Ground state of 20 particles with the Yukawa repulsion exp(−2r)/r on an open cylinder

20 identical classical particles lie on the cylinder ρ = 1, 0 ≤ z ≤ 8 (ρ is the distance from the z axis). Each of the 190 pairs adds v = exp(−2r)/r, with r the straight-line distance. Enclose the lowest energy E₀ over all configurations.

Bounds are rounded outwards (lower ones down, upper ones up). Gaps come from the printed bounds, and shares of the gap are rounded so that they add up.

The tangent in r² at r = 5.98 gives v ≥ 7.9990×10⁻⁶ − 1.9379×10⁻⁷r² (rounded outwards). All points lie in a ball of squared radius 17, so Σ_pairs r² ≤ 6800, and E₀ ≥ 0.0002. A regular 20-gon at ρ = 1 has the distances 0.313, 0.618, 0.908, 1.176, 1.414, 1.618, 1.782, 1.902, 1.975, 2. Unrounded, they give v = 1.71, 0.470, 0.179, 0.0810, 0.0418, 0.0243, 0.0159, 0.0117, 0.00974, 0.00916, so E₀ ≤ 51.0.

The best of 600 numerical descents (point group C2h), with its particles grouped by place on the meridian, and with distances and energies from the unrounded positions:
particles | ρ | z | azimuths φ (°) | nearest r | Σv within
4 | 1 | 0 | 0 90 179 269 | 1.4 to 1.41 | 0.186
3 | 1 | 1.7 to 1.73 | 73 195 314 | 1.722 | 0.054
3 | 1 | 3.22 to 3.24 | 14 134 255 | 1.72 to 1.74 | 0.054
3 | 1 | 4.76 to 4.78 | 75 194 314 | 1.72 to 1.74 | 0.054
3 | 1 | 6.27 to 6.3 | 15 134 253 | 1.722 | 0.054
4 | 1 | 8 | 89 180 270 359 | 1.4 to 1.41 | 0.186
Pairs between rows add 0.480. The total, verified and rounded up, gives E₀ ≤ 1.068.

Let K(x, x′) = Σ_m K_m(s, s′) cos m(φ − φ′), s being the place on the meridian. If each K_m is a positive semidefinite form in a few functions of s, then Σ_ij K, with i = j included, is a sum of squares. Subtracting it and sharing the one-body terms among the pairs gives E₀ ≥ 190 min [v − 2K(x, x′) + W(x) + W(x′)] with W = −K(x, x)/19. With functions adapted to the trial configuration above, a semidefinite program picks K at sampled positions, and the minimum is then bounded rigorously on small cells that cover all positions. Its dual, the relaxed optimum, is a pair distribution that no configuration need have. The table gives its (uncertified) particle count and mean z in zones cut midway between the rows above. Gaps are relative to 20a|v′(a)| = 1.66, with a = 1.72 the median nearest distance.
functions for m = 0, 1, … | relaxed optimum | lower bound | gap | seconds
6 3 | 4.51 at 0.04, 1.86 at 1.99, 3.63 at 2.85, 4.43 at 5.22, 1.04 at 6.37, 4.53 at 7.96 | 0.396 | 40% | 4.4
7 5 3 | 3.94 at 0.06, 3.01 at 1.73, 3.08 at 3.22, 3.13 at 4.82, 2.91 at 6.29, 3.93 at 7.94 | 0.703 | 22% | 4.5
10 8 7 4 | 3.64 at 0.07, 3.51 at 1.75, 2.82 at 3.3, 3.01 at 4.73, 3.36 at 6.27, 3.66 at 7.93 | 0.993 | 4.5% | 5.6
13 12 11 9 7 1 | 3.56 at ≈0, 3.19 at 1.63, 3.26 at 3.21, 3.25 at 4.79, 3.18 at 6.38, 3.56 at 8 | 1.037 | 1.9% | 12
13 12 12 12 11 9 5 | 3.55 at 0.01, 3.21 at 1.63, 3.25 at 3.22, 3.24 at 4.79, 3.2 at 6.37, 3.55 at 7.99 | 1.039 | 1.7% | 13

A harmonic costs nothing on a thin ring where its own sum vanishes. On the trial's first row of 4, the unrounded angles give Σ_ij cos m(φ − φ′) = 0.001, 5×10⁻⁷, 0.01, 15.97, 0.03, 4×10⁻⁶ for m = 1 to 6. Of the best kernel's gap of 0.029 (with shares from unrounded values), 54% is the trial's Σ_ij K, led by m = 0 (41%) and m = 3 (10%). Passing from sampled positions to whole cells loses 17%, and the rest is pairs above the minimum.

The number n of particles with 0.75 < z < 7.25 is 12 in the trial and 12.9 in the best kernel's relaxed optimum. Once n is fixed, pairs with two, one or no particles there can have separate minima. For n = 12 a new kernel gives 66 × 0.004529 + 96 × 0.005536 + 28 × 0.007768 ≥ 1.047. One more kernel is made for n = 0 to 11 together and one for n = 13 to 20 together (39 s in all), and each n takes the best bound from any kernel, the earlier ones included:
n | E, at least
0 to 9 | 1.178
10 | 1.128
11 | 1.081
12 | 1.047
13 | 1.039
14 | 1.042
15 | 1.046
16 | 1.050
17 | 1.054
18 | 1.059
19 | 1.064
20 | 1.069
Bounds above 1.068 rule out all but n = 12 to 19 for a ground state. In all, 1.039 ≤ E₀ ≤ 1.068, a gap of 1.7% against the tangent's 64%.